The best order of 5 unequal inverse-square repellers in a linear harmonic trap

5 classical particles move on the x axis: 2 of kind A (charge q = 1, trap energy x²), 2 of kind B (charge q = 1, trap energy 2x²) and 1 of kind C (charge q = 2, trap energy 1.5x²). A pair at distance r adds qq′/r². Find the order in the ground state, and enclose its energy E₀.

Bounds, including the cost of other orders, are rounded outwards (lower ones down, upper ones up), and the closest rival's energy down and its slack up. Percentages come from the printed bounds.

Clusters first. Write each trap energy as kx²/2. The k total 15, so Lagrange's identity bounds the trap energy below by Σ_pairs kk′r²/30, and each pair can be minimized alone.
pair | number | energy | best r | minimum
AA | 1 | (2/15)r² + 1/r² | 1.655 | 0.7303
AB | 4 | (4/15)r² + 1/r² | 1.392 | 1.0328
AC | 2 | (1/5)r² + 2/r² | 1.778 | 1.2649
BB | 1 | (8/15)r² + 1/r² | 1.17 | 1.4606
BC | 2 | (2/5)r² + 2/r² | 1.495 | 1.7889
So E₀ ≥ 12.42. The sum of a triple's three such pair energies has the minimum (certified as below) ABA 3.098 (×2), AAC 3.946 (×1), ABB 4.085 (×2), ABC 4.501 (×4), BBC 5.836 (×1). Each pair lies in 3 triples, and dividing the total by 3 gives E₀ ≥ 14.05. The 5 clusters of 4, divided by 3, give 15.73.

In a fixed order each pair energy is convex in x′ − x, so it lies above its tangent at trial positions, a constant force 2qq′/r³. The particles then decouple. With G the net force on one from the others, minimizing kx²/2 − Gx gives E ≥ E_trial − Σ (kx − G)²/(2k) for that whole order. Take AABBC at −1.88, −1.01, −0.23, 0.51, 1.55. For each later particle, a row gives the distance, the pair energy and the force on that particle.
A₁ | 0.87, 1.32118, 3.037 | 1.65, 0.36731, 0.445 | 2.39, 0.17507, 0.146 | 3.43, 0.17, 0.099
A₂ | 0.78, 1.64366, 4.215 | 1.52, 0.43283, 0.57 | 2.56, 0.30518, 0.238
B₃ | 0.74, 1.82615, 4.936 | 1.78, 0.63123, 0.709
B₄ | 1.04, 1.84911, 3.556
particle | G | kx | slack
A₁ | −3.727 | −3.76 | 0.00027
A₂ | −1.986 | −2.02 | 0.00029
B₃ | −0.985 | −0.92 | 0.00053
B₄ | 2.096 | 2.04 | 0.00039
C₅ | 4.602 | 4.65 | 0.00038
The rows' pair energies sum to 2.03356 + 2.38167 + 2.45738 + 1.84911, and the trap adds 8.78425. The minimum for AABBC is therefore in [17.5041, 17.5060].

trial for AABBC | lower | upper | gap/E₀
equal spacing 0.9 from −2, matched to the equilibrium | 13.5 | 18.1 | 26%
equilibrium rounded to 0.1 | 17.10 | 17.56 | 2.6%
equilibrium rounded to 0.01 | 17.5041 | 17.5060 | 0.011%
equilibrium rounded to 0.001 | 17.505682 | 17.505758 | 0.00043%
Measured from the final upper bound, the cluster bounds leave 29%, 20% and 10%.

The closest rival, ABBAC, taken at −1.68, −0.77, −0.03, 0.72, 1.72, has the unbalanced forces 0.014, −0.065, 0.014, 0.05, −0.053, so it can't go below its energy less its slack, 17.917 − 0.002 = 17.915. Certifying all 16 orders (up to reflection) at their equilibria, in interval arithmetic, took 0.03 s.
rank | order | spacings | E, at least
1 | AABBC | 0.87, 0.78, 0.74, 1.04 | 17.505752
2 | ABBAC | 0.91, 0.74, 0.75, 1.00 | 17.917
3 | ABBCA | 0.91, 0.75, 0.92, 1.05 | 18.037
4 | ABABC | 0.90, 0.72, 0.72, 1.02 | 18.337
5 | ABCBA | 0.90, 0.88, 0.88, 0.90 | 19.01
6 | BABAC | 0.75, 0.73, 0.74, 0.99 | 19.76
7 | ACBAB | 1.04, 0.91, 0.73, 0.75 | 19.89
8 | AABCB | 0.86, 0.77, 0.88, 0.91 | 20.00
9 | BBAAC | 0.77, 0.71, 0.73, 0.97 | 20.14
10 | ACABB | 1.03, 0.90, 0.71, 0.77 | 20.27
11 | BAABC | 0.74, 0.71, 0.71, 1.01 | 20.28
12 | AACBB | 0.85, 0.91, 0.87, 0.78 | 20.29
13 | ABACB | 0.89, 0.71, 0.87, 0.90 | 20.97
14 | ABCAB | 0.89, 0.87, 0.87, 0.74 | 21.02
15 | BAACB | 0.72, 0.70, 0.85, 0.89 | 23.04
16 | BACAB | 0.73, 0.86, 0.86, 0.73 | 23.10
The first equilibrium's energy is at most 17.505753. So 17.505752 ≤ E₀ ≤ 17.505753, and the ground state is AABBC. Any inequivalent order costs at least 0.41 more, about 2.3% of E₀.